Weighted clusters for the spin-1/2 Heisenberg model in a field on the square-hexagon-dodecagon lattice, J = (1, 1, 1), h = 0.6

Spins 1/2 sit on the infinite square-hexagon-dodecagon lattice (4.6.12). Its 2D cell has twelve sites (A1 to A12), and A10(−1,1) is A10 shifted by (−1,1) cells. Each cell's 18 bonds form three symmetry classes:
class 1, J₁ = 1: A1–A4, A2–A3, A5–A6, A7–A9, A8–A11, A10–A12 (making dimers)
class 2, J₂ = 1: A1–A2, A3–A4, A5–A11, A6–A8, A7–A10, A9–A12 (making dimers)
class 3, J₃ = 1: A1–A5, A2–A10(−1,1), A3–A8(0,1), A4–A9, A6–A7, A11–A12(−1,0) (making dimers)
H = Σ J Sᵢ·Sⱼ − h Σ Sᶻᵢ counts each bond once, with h = 0.6 and ħ = 1. Bound the ground-state energy per site, e.

Bounds are rounded outwards (lower ones down, upper ones up). Unless stated otherwise, gaps and percentages come from the printed numbers.

Let c₁, c₂, c₃ be the means of ⟨S·S⟩ over each class and m that of ⟨Sᶻ⟩ over the sites. Then e = 0.5 c₁ + 0.5 c₂ + 0.5 c₃ − 0.6 m. Let each bond take the field 0.2 |J| from each end. One bond splits by its total Sᶻ, with levels −0.75, 0.25, 0.05, 0.45. Term by term, e ≥ −(3/2) × 0.75 = −1.1250.

Any state bounds e from above. These repeat a unit along the given cell vectors, perhaps with commuting or disjoint gates on top, so that interval arithmetic can evaluate them on the infinite lattice.
optimized unit | repeated by | e ≤
twelve unentangled spins | (1,0) (0,1) | −0.405 + 10⁻⁶
twelve spins with 18 commuting gates exp(−iθSᶻSᶻ), one a bond, in local axes | (1,0) (0,1) | −0.5380
two 12-site clusters | (1,0) (1,−2) | −0.5436
one 12-site cluster joined by two 4-site gates | (1,0) (0,1) | −0.5641

For Anderson's cluster bound, spread one cell's total couplings, 6 for c₁, 6 for c₂, 6 for c₃ and −7.2 for m, over the matching terms in a cluster, to make an operator W. Averaged over its symmetry copies, ⟨W⟩ = 12e in the ground state, so e ≥ λ/12 for its lowest eigenvalue λ. The weights can be tuned, and other terms added with weights that cancel over equivalent places, since neither changes that average. These are six of 50 clusters tried with tuned weights, each the best trade-off of bound and simplicity in its size range, except V, picked as a weaker contrast:
I, a class-1 bond with its four neighbours: A1, A4, A2, A3, A5, A9
II, a square with its four neighbours: A1, A2, A3, A4, A5, A9, A8(0,1), A10(−1,1)
III, A1 with its three neighbours and six further sites: A1, A4, A5, A2, A3, A9, A6, A10(−1,1), A11, A8(0,1)
IV, a hexagon with its six neighbours: A1, A4, A9, A7, A6, A5, A2, A3, A8, A10, A11, A12
V, a square with its four neighbours and four further sites: A1, A2, A3, A4, A5, A9, A8(0,1), A10(−1,1), A6, A7, A11(0,1), A12(−1,1)
VI, a class-1 bond with its four neighbours and eight further sites: A1, A4, A2, A3, A5, A9, A6, A7, A8(0,1), A10(−1,1), A11, A12, A8, A10

The table has certified lower bounds on e, with the number of free weights in brackets. The gap is from a row's best bound to the best trial state's energy, relative to that energy's magnitude, 0.5641.
cluster | sites | bonds by class | equal weights | tuned weights | added pair terms | added three-site terms | gap | seconds
I | 6 | 2+2+2 | −0.6667 | −0.6323 (3) | −0.6314 (5) | −0.6302 (9) | 12% | 0.2
II | 8 | 2+2+4 | −0.6744 | −0.6103 (1) | none free | none free | 8.2% | 0.7
III | 10 | 3+3+4 | −0.6692 | −0.6008 (16) | −0.5933 (70) | not run | 5.2% | 2
IV | 12 | 6+6+3 | −0.6329 | −0.5956 (2) | −0.5939 (4) | −0.5924 (8) | 5.0% | 3
V | 12 | 6+2+6 | −0.6818 | −0.6032 (4) | −0.5958 (14) | −0.5924 (40) | 5.0% | 8
VI | 14 | 6+6+5 | −0.6258 | −0.5900 (13) | −0.5856 (69) | not run | 3.8% | 30
On VI, tuned weights close 58% of the gap from −0.6258 and added pair terms 7.1%.

Number the sites of VI from 1 to 14. Each row's terms share its weight evenly.
for | terms | equal weight | mean in a ground state of that W | tuned weight
c₁ | 1–2 | 1 | −0.271 | 2.16
c₁ | 3–4 | 1 | −0.264 | 0.98
c₁ | 5–7, 6–8 | 2 | −0.350 | 2.63
c₁ | 11–13, 12–14 | 2 | −0.488 | 0.23
c₂ | 1–3, 2–4 | 2 | −0.342 | 3.27
c₂ | 5–11, 6–12 | 2 | −0.391 | 1.58
c₂ | 7–13, 8–14 | 2 | −0.415 | 1.15
c₃ | 1–5, 2–6 | 2.4 | −0.377 | 3.85
c₃ | 3–10, 4–9 | 2.4 | −0.499 | 1.02
c₃ | 7–8 | 1.2 | −0.321 | 1.13
m | 1, 2 | −36/35 | 0.126 | −2.42
m | 3, 4 | −36/35 | −0.029 | −1.34
m | 5, 6 | −36/35 | 0.003 | −1.58
m | 7, 8 | −36/35 | 0.069 | −1.21
m | 9, 10 | −36/35 | 0.212 | −0.08
m | 11, 12 | −36/35 | 0.094 | −0.32
m | 13, 14 | −36/35 | 0.026 | −0.25
Equal weights let m be −0.029 on site 3 but 0.212 on the equivalent site 9. Tuning gives these two terms the weights −0.67 and −0.040, and both means become 0.055 in a mixture of the tuned W's lowest states. For total Sᶻ = −2, −1, 0, 1, 2, W's lowest levels are −6.4721, −6.8785, −7.0792, −7.0790, −6.9666, and no other sector goes below the least of them. With these rounded weights, interval Cholesky factorization proves W ≥ −7.0792, so e ≥ −0.5900.

That optimum still tells apart operators that the lattice makes equivalent. Added terms equalize the sets (a), (b) and (c) in turn, each the best of up to four tried, using six of the 56 further free weights.
set | added terms | mean just before its turn | weight
(a) | SˣSˣ + SʸSʸ on 1–8, 2–7 | −0.123 | 0.33
(a) | SˣSˣ + SʸSʸ on 5–6 | −0.129 | 0.05
(a) | SˣSˣ + SʸSʸ on 9–10 | −0.258 | −0.38
(b) | SˣSˣ + SʸSʸ on 3–12, 4–11 | 0.138 | −0.31
(b) | SˣSˣ + SʸSʸ on 3–13, 4–14 | 0.137 | −0.25
(b) | SˣSˣ + SʸSʸ on 11–14, 12–13 | 0.185 | 0.56
(c) | Sᶻ₃Sᶻ₁₂, Sᶻ₄Sᶻ₁₁ | 0.026 | −0.19
(c) | Sᶻ₃Sᶻ₁₃, Sᶻ₄Sᶻ₁₄ | 0.026 | −0.09
(c) | Sᶻ₁₂Sᶻ₁₃, Sᶻ₁₁Sᶻ₁₄ | 0.050 | 0.28
The 17 earlier weights are now 2.08, 1.5, 2.33, 0.09, 3.66, 1.32, 1.02, 3.48, 1.48, 1.04, −2.38, −1.7, −1.4, −1.11, −0.11, −0.27, −0.23. With this rounding, W ≥ −7.0398, so e ≥ −0.5867, a gain of 0.0033. With unrounded weights, the three steps bring 65.5%, 25.5% and 9.0% of the gain. The table's −0.5856 comes from a separate certificate, with all 69 free weights tuned to seven decimals.

The best lower bound is the table's entry for VI with added pair terms, whose certificate isn't printed. So −0.5856 ≤ e ≤ −0.5641, which is 0.1591 to 0.1806 below the unentangled state's −0.405. Diagonalizing 12 sites with periods (1,0) (0,1) gives an uncertified −0.5802.
uncertified mean | optimum of cluster VI | best trial state | difference × coefficient in e
c₁ | −0.3704 | −0.3763 | −0.0030
c₂ | −0.3853 | −0.3651 | 0.0101
c₃ | −0.3576 | −0.3180 | 0.0198
m | 0.0482 | 0.0574 | −0.0055
The last column adds up to 0.0214, which differs from cluster VI's gap of 0.0215 owing to rounding.

Retuning cluster IV, without added terms, at other values of h gives these bounds, beside its uncertified means:
h | e ≥ | c₁ | c₂ | c₃ | m
0 | −0.5860 | −0.37 | −0.43 | −0.37 | 0.00
0.2 | −0.5860 | −0.37 | −0.43 | −0.37 | 0.0002
0.4 | −0.5882 | −0.37 | −0.41 | −0.38 | 0.02
0.8 | −0.6098 | −0.34 | −0.38 | −0.37 | 0.08
1 | −0.6266 | −0.33 | −0.37 | −0.37 | 0.09
1.4 | −0.6773 | −0.28 | −0.30 | −0.31 | 0.17
Used as a trial state at another h, the original ground state has energy e + (−m)(h − 0.6), which can't be below that row's bound. Since e ≤ −0.5641, h = 1.4 gives m ≤ (−0.6773 + 0.5641)/(−0.8) ≤ 0.142 and h = 0 gives m ≥ (−0.5860 + 0.5641)/0.6 ≥ −0.037.